(s + d)⊗h pseudo-Jahn–Teller model with a state-dependent frequency: lowest level of a sector

A level |s⟩ (σz = −1) and five degenerate levels |i⟩ (σz = +1) are mixed by five degenerate vibrations aᵢ. Their number of quanta, N = Σaᵢ†aᵢ, has no cut-off, and in units of one quantum
H = N + 1.5σz − 0.5σzN + 0.6Σᵢ(|s⟩⟨i| + |i⟩⟨s|)(aᵢ + aᵢ†).
Enclose the lowest energy E among the states that H connects to |s⟩ with no quanta.

Bounds are rounded outwards (lower ones down, upper ones up). Gaps, misses and percentage errors come from the printed numbers.

Rotations and reflections leave one state for each N: (Σaᵢ†²)ʲ on the starting state for N = 2j, and Σaᵢ†|i⟩⟨s| on that for N = 2j+1. Raising an |s⟩ state gives Σaᵢaᵢ† = N + 5 as the squared norm, and lowering it gives N. In this chain d(n) = ⟨n|H|n⟩ and β(n) = ⟨n−1|H|n⟩², counting sites from 0.
d(2j) = 2j − 1.5 + 0.5(2j) = 3j − 1.5, β(2j) = 0.36(2j).
d(2j+1) = (2j+1) + 1.5 − 0.5(2j+1) = j + 2, β(2j+1) = 0.36(2j+5).
Thus d = −1.5, 2, 1.5, 3, 4.5, 4, 7.5, 5, … and β = 0, 1.8, 0.72, 2.52, 1.44, 3.24, 2.16, 3.96, ….

For any weight q > 0, a link can lower the energy by at most qψ(n)² + (β/q)ψ(n−1)², by a completed square. So H ≥ diag R, with R(n) = d(n) − q(n) − β(n+1)/q(n+1) and q(0) = 0. The weights q(2j) = 0.5(2j) and q(2j+1) = 0.5(2j+5) give
R(2j) = 3j − 1.5 − 0.5(2j) − 0.72 = 2j − 2.22,
R(2j+1) = j + 2 − 0.5(2j+5) − 0.72 = −1.22.
So R = −2.22, −1.22, −0.22, −1.22, 1.78, … and E ≥ R(0) = −2.22.

Now keep sites 0 to 3 exact. For the tail, q(2j) = 1.25(2j) and q(2j+1) = 0.4(2j+5) give
R(2j) = 3j − 1.5 − 1.25(2j) − 0.9 = 0.5j − 2.4,
R(2j+1) = j + 2 − 0.4(2j+5) − 0.288 = 0.2j − 0.288.
Beyond site 3, R(n) ≥ R(4) = −1.4 ≥ x = −1.983, so there the pivots of H − x, eliminated inwards by p(n) = d(n) − x − β(n+1)/p(n+1), are at least q(n). From q(4) = 5, rounding down:
p(3): 4.983 − 1.44/5 → 4.695
p(2): 3.483 − 2.52/4.695 → 2.946
p(1): 3.983 − 0.72/2.946 → 3.738
p(0): 0.483 − 1.8/3.738 → 0.001
All are positive, so E ≥ −1.983. The state ψ = (50, −18, 5, −2) has Σψ² = 2853 and Σdψ² = −3750 + 648 + 37.5 + 12 = −3052.5, and the links subtract 2(900√1.8 + 90√0.72 + 10√2.52) ≥ 2599.4, so ⟨H⟩ ≤ (−3052.5 − 2599.4)/2853 ≤ −1.981.

The coupling lowers the level by S = d(0) − E ≈ 0.482. Each row is a separate certificate, whose pivots keep more digits than the worked ones.
last site kept | lower (pivots) | upper (chain cut there) | gap/S | time
1 | −1.987 | −1.955 | 0.066 | 3 ms
2 | −1.9856 | −1.9774 | 0.017 | 3 ms
3 | −1.98166 | −1.98136 | 6.2e-4 | 3 ms
4 | −1.981619 | −1.981581 | 7.9e-5 | 3 ms
6 | −1.98160337 | −1.98160326 | 2.3e-7 | 3 ms
7 | −1.9816033315 | −1.9816033286 | 6.0e-9 | 3 ms

The bound −2.22 misses by 49% of S, of which 56% is ⟨R⟩ − R(0) and 44% the dropped squares. Uncertified, ⟨N⟩ ≈ 0.135 and ⟨σz⟩ ≈ −0.772.

Second-order perturbation theory about site 0 gives −1.5 − 1.8/3.5 ≈ −2.0143, which is too low by 6.8% of S. Fourth order adds (1.8/3.5²)(1.8/3.5 − 0.72/3) ≈ 0.0403, and the sum, −1.9740, is too high by 1.6% of S.

With the couplings scaled by λ, new round weights, and the miss and S taken from each row's upper bound:
λ | bound from the least R | E | its miss/S
0.25 | −1.5450 | [−1.5320, −1.5319] | 41%
0.5 | −1.6800 | [−1.6262, −1.6261] | 43%
1.5 | −3.120 | [−2.523, −2.522] | 59%
2 | −4.38 | [−3.23, −3.22] | 67%
3 | −7.98 | [−5.09, −5.08] | 81%